32 + 3 unequal charges on the sphere S³ with the Coulomb repulsion 1/r

35 classical particles lie on the unit sphere in ℝ⁴: 32 of kind A with charge q = 1 and 3 of kind B with charge q = 2. A pair at chord distance r has the energy qq′ times 1/r. Enclose the lowest total energy E₀.

Bounds are rounded outwards (lower ones down, upper ones up). Unless stated otherwise, gaps come from the printed bounds.

With t = x·y = 1 − r²/2, two unit charges have f(t) = 1/(2 − 2t)^(1/2). The zonal polynomials of S³ are P₁ = t, P₂ = (4t² − 1)/3, P₃ = 2t³ − t, P₄ = (16t⁴ − 12t² + 1)/5, … By the addition theorem, Σ_ij z_i z_j P_k(t_ij) ≥ 0 for any weights z.

First take z = q. Then any h = Σ c_k P_k ≤ f with c₁, c₂, … ≥ 0 gives E₀ ≥ [1444c₀ − 44h(1)]/2, as Σq = 38 and Σq² = 44. That is the Delsarte–Yudin problem for M = 361/11 ≈ 32.818 equal particles. If their low multipoles vanished, a particle's partners would have Σ t^j = M⟨t^j⟩ − 1, with the uniform average ⟨t^j⟩, that is −1, 7.2045, −1, 3.1023, −1, 1.5639, … The best h of degree m touches f at the nodes t of their Gauss or Radau rule, with weights w, and proves 22 Σ w f. The table uses the unrounded t and w.
m | t (w) | f(t) | lower bound
1 | −0.031 (31.82) | 0.6963 | 487.3
2 | −1 (6.16), 0.201 (25.65) | 0.5000, 0.7912 | 514.3
3 | −0.529 (15.16), 0.421 (16.66) | 0.5718, 0.9296 | 531.42
4 | −1 (2.06), −0.331 (16.67), 0.503 (13.08) | 0.5000, 0.6129, 1.003 | 536.25
5 | −0.750 (6.61), −0.127 (14.75), 0.558 (10.45) | 0.5346, 0.6660, 1.063 | 538.47
6 | −1 (0.5), −0.684 (7.21), −0.091 (14), 0.564 (10.1) | 0.5000, 0.5449, 0.6770, 1.071 | 538.658

A single h touches f at the same t for all pairs, whatever their charges. Instead give pairs of the kinds a and b their own h_ab = c_ab + Σ G_k[a, b] P_k ≤ f. If the matrices G_k are positive semidefinite, each multipole term T_k = ½ Σ_ij q_i q_j G_k[a_i, a_j] P_k(t_ij) is nonnegative, and E is a constant plus Σ_pairs qq′(f − h_ab) + Σ T_k. A certificate of degree 4, checked in interval arithmetic, is
h_AA = 0.80149 + 0.5222 P₁ + 0.3439 P₂ + 0.1947 P₃ + 0.0715 P₄
h_AB = 0.79759 + 0.5014 P₁ + 0.3124 P₂ + 0.1582 P₃ + 0.0496 P₄
h_BB = 0.79249 + 0.4815 P₁ + 0.2838 P₂ + 0.1293 P₃ + 0.0345 P₄
The G_k pass an exact positivity test, with determinants 3.7×10⁻⁵, 5.1×10⁻⁶, 0.00015, 6.6×10⁻⁶. The constant is qq′c_ab for each pair, less ½q² Σ_k G_k[a, a] for each particle:
E₀ ≥ 496 × 0.80149 + 192 × 0.79759 + 12 × 0.79249 − 16 × 1.1323 − 6 × 0.9291 = 536.4948.

Semidefinite programs give the best certificates. The middle columns are the dual optimum's nearest shell with at least 0.05 partners, as t (partners), and are uncertified.
degree | A around A | A around B | B around B | lower bound | seconds
1 | −0.023 (31) | −0.051 (32) | −0.079 (2) | 487.4 | 0.06
2 | 0.214 (25.06) | 0.171 (25.26) | 0.126 (2) | 514.4 | 0.07
4 | 0.529 (12.43) | 0.438 (14.3) | 0.344 (0.89) | 536.53 | 0.1
5 | 0.592 (9.53) | 0.468 (13.12) | 0.347 (0.57) | 538.931 | 0.1
7 | 0.602 (8.88) | 0.491 (12.83) | −0.298 (1.35) | 539.295 | 0.2
12 | 0.607 (8.67) | 0.487 (12.78) | 0.348 (0.15) | 539.350 | 0.4
20 | 0.607 (8.66) | 0.488 (12.81) | 0.348 (0.11) | 539.351 | 0.7

The best of 800 numerical descents has its nearest pairs in these ranges (up to four in a row).
pairs | t (partners) | energy of all such pairs
A around A | 0.67 to 0.47 (8.75), 0.4 to 0.37 (0.56), 0.18 to −0.13 (11.44), −0.19 to −0.26 (1.5) | 388.6064
A around B | 0.51 to 0.47 (10), −0.02 to −0.03 (3), −0.12 (2), −0.23 to −0.27 (10) | 140.3993
B around B | 0.36 (2) | 10.6247
So 539.351 ≤ E₀ ≤ 539.631. Relative to the correlation energy (the 54.55 saved over random positions), the gap is 1.8% with a single h of degree 6, and with matrices 96% at degree 1, 46% at 2, 5.7% at 4, 1.3% at 5, 0.62% at 7, 0.52% at 12 and 0.51% at 20.

From unrounded values, the last gap comes from f − h on AA pairs (46%), T₅ (17%), T₆ (9%), T₉ (7%) and other terms, each no larger (21% in all). In the degree-20 certificate, the top eigenvectors of G₁, G₂, …, times the charges, weight a B 1.89, 1.74, 1.52, 1.2, 0.82, −0.12 times as much as an A, against the charge ratio 2.